Freezing one spin at a time: a lower bound for a 15-site piece of the square lattice in the Hubbard model

The sites, with one orbital each, lie on a square grid:

 1   2   3   4   5   6
         7   8   9  10
                11  12  13
                    14  15

The 19 nearest-neighbour bonds are 1–2–3–4–5–6, 7–8–9–10, 11–12–13, 14–15, 3–7, 4–8, 5–9, 6–10, 9–11, 10–12, 12–14 and 13–15. The Hamiltonian is H = −t Σ hᵢⱼ + U Σ nᵢ↑nᵢ↓, where hᵢⱼ = Σσ (c†ᵢσ cⱼσ + h.c.) hops along a bond. Here t = 1 and U = 8, so energies are in units of t.

We bound E₀, the lowest energy of this finite lattice model with 10 electrons, from below using only 15×15 matrices.

Bounds are rounded outwards (lower ones down, upper ones up), unless marked “about”. Gaps and percentages come from the printed numbers.

The one-electron levels are ±2.871, ±2.284, ±1.747, ±1.133, ±0.961, ±0.475, ±0.239 and 0, so 10 free electrons close a shell below a gap of 0.486. Minimizing the one-body part and the interaction separately gives about −17.99. From above, the best determinant found, with Sᶻ = 3, gives −9.266 and a matrix-product state of bond dimension 200 gives E₀ ≤ −11.948, a correlation energy of 2.682.

Every multiplet has a state with five electrons of each spin. Write H = H↑ + H↓, where H↑ has the up spins' one-body terms and half of the interaction. The down electrons don't move in H↑ (a Falicov–Kimball model), so its minimum is found by freezing them on five sites, raising those by 4, and filling the lowest five levels. H↓ has the same minimum. There are 3,003 patterns, in 2,288 symmetry classes, and all were bounded in interval arithmetic in 0.2 s. These are the lowest eight and the highest two. A bond is cut if just one of its ends holds a frozen electron.

frozen on | equivalent patterns | bonds cut | moving electrons there | energy ≥
{1, 7, 11, 13, 15} | 2 | 7 | 0.14 | −7.0085
{1, 2, 11, 13, 15} | 2 | 5 | 0.11 | −6.9974
{1, 2, 13, 14, 15} | 1 | 3 | 0.07 | −6.9860
{1, 6, 11, 13, 15} | 2 | 7 | 0.13 | −6.9761
{1, 2, 7, 11, 13} | 2 | 7 | 0.13 | −6.9756
{1, 2, 6, 11, 13} | 2 | 7 | 0.12 | −6.9738
{1, 2, 7, 8, 13} | 2 | 6 | 0.13 | −6.9272
{7, 11, 13, 14, 15} | 1 | 6 | 0.13 | −6.9203
{2, 4, 9, 12, 15} | 1 | 15 | 0.42 | −5.1843
{2, 5, 9, 12, 15} | 1 | 13 | 0.40 | −5.1804

With {1, 7, 11, 13, 15} frozen, the filled levels are −2.662, −1.839, −1.281, −0.803 and −0.424, and the next is 0.177. Before rounding, the filled levels add up to the table's first energy, so E₀ ≥ 2×(−7.0085) = −14.0170. That closes 66% of the distance from −17.99 to the upper bound and leaves 77% of the correlation energy.

Nothing yet makes the frozen and the moving electrons share one density, as the two spins do at Sᶻ = 0 in any multiplet. Adding Σ wᵢ(nᵢ↑ − nᵢ↓) to H↑ and subtracting it from H↓ leaves H unchanged, and keeps the halves mirror images. A moving electron now pays wᵢ and a frozen one −wᵢ. The table gives mean densities per spin and site for the pattern above, each rounded on its own, and tuned values of w, with w₁ = 0.

equivalent sites | frozen | moving | trial state | w
1 | 1 | 0.02 | 0.41 | 0
2 | 0 | 0.52 | 0.37 | 0.18
3 | 0 | 0.48 | 0.32 | 0.14
4 | 0 | 0.48 | 0.32 | 0.2
5 | 0 | 0.48 | 0.36 | 0.14
6 | 0 | 0.48 | 0.37 | 0.15
7 | 1 | 0.03 | 0.35 | 0.15
8 | 0 | 0.50 | 0.33 | 0.1
9 | 0 | 0.50 | 0.31 | 0.3
10 | 0 | 0.45 | 0.31 | 0.13
11 | 1 | 0.03 | 0.34 | 0.04
12 | 0 | 0.50 | 0.31 | 0.32
13, 14 | 1/2 | 0.25 | 0.30 | −0.02
15 | 1 | 0.03 | 0.30 | 0.18

lowest patterns now | bonds cut | filled levels' sum ≥ | Σw over the pattern | energy ≥
{1, 9, 11, 13, 15} | 7 | −6.1139 | 0.5 | −6.6139
{3, 9, 11, 13, 15} | 9 | −5.9712 | 0.64 | −6.6112
{4, 5, 6, 10, 12} | 7 | −5.6711 | 0.94 | −6.6111
{1, 2, 3, 13, 15} | 4 | −6.1296 | 0.48 | −6.6096
{1, 6, 10, 13, 15} | 6 | −6.1687 | 0.44 | −6.6087
{8, 9, 11, 13, 15} | 7 | −6.0081 | 0.6 | −6.6081

So E₀ ≥ 2×(−6.6139) = −13.2278, and the gap shrinks by 38%, to 48% of the correlation energy. For other U and electron numbers N the same steps give:

U | N | a lowest pattern at w = 0 | bonds cut | E₀ ≥ | with tuned w | E₀ ≤ (determinant)
−4 | 10 | {3, 5, 8, 12, 15} | 15 | −29.661 | −29.239 | −26.860
0.5 | 10 | {1, 7, 10, 13, 14} | 10 | −17.376 | −17.215 | −17.133
2 | 10 | {1, 7, 11, 13, 14} | 9 | −15.966 | −15.524 | −14.578
4 | 10 | {1, 7, 11, 13, 15} | 7 | −14.905 | −14.265 | −11.812
16 | 10 | {1, 2, 13, 14, 15} | 3 | −13.670 | −12.673 | −8.995
8 | 4 | {1, 2} | 1 | −10.213 | −9.508 | −8.303
8 | 6 | {1, 2, 11} | 3 | −13.108 | −12.092 | −9.917
8 | 8 | {1, 13, 14, 15} | 3 | −14.039 | −13.509 | −10.225
8 | 12 | {1, 10, 11, 13, 14, 15} | 8 | −12.258 | −11.516 | −7.699
8 | 14 | {1, 5, 8, 10, 11, 13, 14} | 16 | −9.456 | −8.972 | −5.626
8 | 16 | {2, 3, 4, 6, 7, 9, 12, 15} | 16 | −1.456 | −0.972 | 2.344